Quantum bond vibrations in a C₃₀H₁₈ skeleton with seven six-membered rings

In a Su–Schrieffer–Heeger model without Coulomb terms, 30 π electrons in all, each of spin ½, move on 30 carbon atoms, bonded along 1–2–3–4–5–6–7–8–9–10–11–12–13–14–15–16–17–18–1, 3–16, 6–15, 8–13, 9–26–25–24–23–10, 11–22–21–20–19–12, 24–30–29–28–27–25. The one-electron matrix h has −t on each of the 36 bonds, and each t is the coordinate of its own untruncated oscillator, with the potential (t − 1)²/κ and the quantum ω. In units of an unstrained bond's hopping, κ = 1 and ω = 0.1. Enclose the ground energy E, counted from the free oscillators' zero-point energy.

Bounds are rounded outwards (lower ones down, upper ones up), and both terms of a bond's energy are rounded so as to lower it. The tables' gaps come from the printed numbers.

At t = 1, det(x + h) = (x − 1)(x + 1)(x² − 2)(x²⁶ − 33x²⁴ + 475x²² − 3933x²⁰ + 20811x¹⁸ − 73966x¹⁶ + 180720x¹⁴ − 305505x¹² + 354866x¹⁰ − 277529x⁸ + 140852x⁶ − 43615x⁴ + 7360x² − 512). The occupied Hückel levels are −2.592, −2.387, −2.196, −1.956, −1.736, −1.582, −1.414, −1.318, −1.242, −1.165, −1.000, −0.879, −0.682, −0.558, −0.486, which before rounding give −42.385. A Lewis structure that doubles 1–18, 2–3, 4–5, 6–15, 7–8, 9–26, 10–23, 11–22, 12–19, 13–14, 16–17, 20–21, 24–30, 25–27, 28–29, at t = 2, gives E ≤ −15·3 = −45.

At any geometry the electrons' energy is at least −tr|X|, with X = h − μ, and tr|X| ≤ tr(A + XA⁻¹X)/2 for every matrix A > 0. That is quadratic in the t's, so H lies above a set of softened harmonic oscillators. For μ = 0 and a diagonal A, each atom adds −A/2. A bond gains −ct², with c the mean of 1/A on its two atoms, and its ground energy is −c/(1 − κc) + (ω/2)(√(1 − κc) − 1).
A = 2.6, as in McClelland's bound, gives E ≥ −30·1.3 − 36(0.625 + 0.0108) = −61.8888. Better, take A = 2.4 on the 18 atoms with two bonds and 2.8 on the twelve atoms with three bonds:
ten bonds of type 2–2: c = 5/12, 1 − κc = 7/12, energy −0.7143 − 0.0119
16 bonds of type 2–3: c = 65/168, 1 − κc = 103/168, energy −0.6311 − 0.0109
ten bonds of type 3–3: c = 5/14, 1 − κc = 9/14, energy −0.5556 − 0.01
So E ≥ −(18·2.4 + 12·2.8)/2 − 10·0.7262 − 16·0.642 − 10·0.5656 = −61.59.

From above, relaxing the bonds to t = 1 + κp, with p the bond order, moves the levels to −4.01, −3.74, −3.48, −3.16, −2.79, −2.55, −2.25, −2.09, −1.98, −1.84, −1.57, −1.50, −1.17, −1.02, −0.91, at an elastic cost of 12.920. From the unrounded levels, that determinant gives E ≤ −55.226, and mixing in states with one phonon and one electron–hole pair gives E ≤ −55.365 (80 ms). The unrounded levels' HOMO–LUMO gap goes from 0.972 to 1.820. The tables give upper minus lower bound relative to the upper bound's gain over Hückel, here 12.980. The choice A = |X|, with μ at the Fermi level, makes the inequality exact at one geometry. At the relaxed one its diagonal is 2.21, 2.15, 2.47, 2.15, 2.15, 2.47, 2.08, 2.43, 2.44, 2.44, 2.43, 2.43, 2.43, 2.09, 2.44, 2.44, 2.16, 2.20, 2.17, 2.21, 2.20, 2.17, 2.07, 2.48, 2.48, 2.07, 2.14, 2.20, 2.20, 2.14. The first two rows are worked above, and each later bound is a separate certificate with a full matrix A.
A | E ≥ | gap
a number | −61.8888 | 50%
by number of bonds | −61.59 | 48%
|X| with every t ≈ 1.59 | −56.244 | 6.8%
|X| at the relaxed geometry | −55.804 | 3.4%
optimized (20 ms) | −55.798 | 3.3%

At the relaxed geometry the comparison potential touches the true one and is convex, so for classical nuclei that geometry is the global minimum (to 10⁻⁶ in energy). The optimized A leaves frequencies of 0.57 to 0.80 times ω. Against the determinant it loses 0.572, 1.1% of that in the potential's minimum and 98.9% in zero-point energy, while the phonon admixture gains 0.139. Uncertified:
bonds | Hückel p | relaxed t | mean t in the lower bound
1–2 | 0.70 | 1.72 | 1.72
1–18 | 0.62 | 1.60 | 1.60
2–3 | 0.58 | 1.58 | 1.57
3–4 | 0.50 | 1.44 | 1.44
3–16 | 0.54 | 1.59 | 1.57
4–5 | 0.77 | 1.83 | 1.81
5–6 | 0.50 | 1.44 | 1.45
6–7 | 0.59 | 1.60 | 1.59
6–15 | 0.52 | 1.56 | 1.55
7–8 | 0.65 | 1.67 | 1.66
8–9, 10–11, 12–13 | 0.42 | 1.35 | 1.36
8–13 | 0.53 | 1.54 | 1.53
9–10 | 0.51 | 1.51 | 1.50
9–26, 10–23 | 0.66 | 1.70 | 1.69
11–12 | 0.56 | 1.60 | 1.59
11–22, 12–19 | 0.61 | 1.62 | 1.61
13–14 | 0.64 | 1.67 | 1.66
14–15 | 0.61 | 1.61 | 1.60
15–16 | 0.46 | 1.41 | 1.42
16–17 | 0.59 | 1.58 | 1.58
17–18 | 0.70 | 1.72 | 1.71
19–20, 21–22 | 0.68 | 1.69 | 1.69
20–21 | 0.64 | 1.63 | 1.63
23–24, 25–26 | 0.57 | 1.56 | 1.55
24–25 | 0.50 | 1.54 | 1.53
24–30, 25–27 | 0.55 | 1.52 | 1.52
27–28, 29–30 | 0.73 | 1.77 | 1.76
28–29 | 0.60 | 1.54 | 1.55

one change | range of relaxed t | E ≥, relaxed A | E ≥, optimized A | E ≤ | gap
ω = 0.03 | as above | −55.400 | −55.400 | −55.270 | 1.0%
ω = 0.3 | as above | −56.959 | −56.906 | −55.602 | 9.9%
ω = 0.5 | as above | −58.113 | −57.974 | −55.800 | 16%
ω = 1 | as above | −60.999 | −60.506 | −56.193 | 31%
κ = 0.1 | 1.04 to 1.08 | −43.739 | −43.739 | −43.684 | 4.2%
κ = 0.2 | 1.08 to 1.16 | −45.089 | −45.088 | −44.981 | 4.1%
κ = 0.3 | 1.12 to 1.24 | −46.435 | −46.434 | −46.278 | 4.0%
κ = 1.2 | 1.41 to 2.01 | −58.474 | −58.466 | −57.968 | 3.2%
κ = 1.5 | 1.48 to 2.28 | −62.478 | −62.468 | −61.881 | 3.0%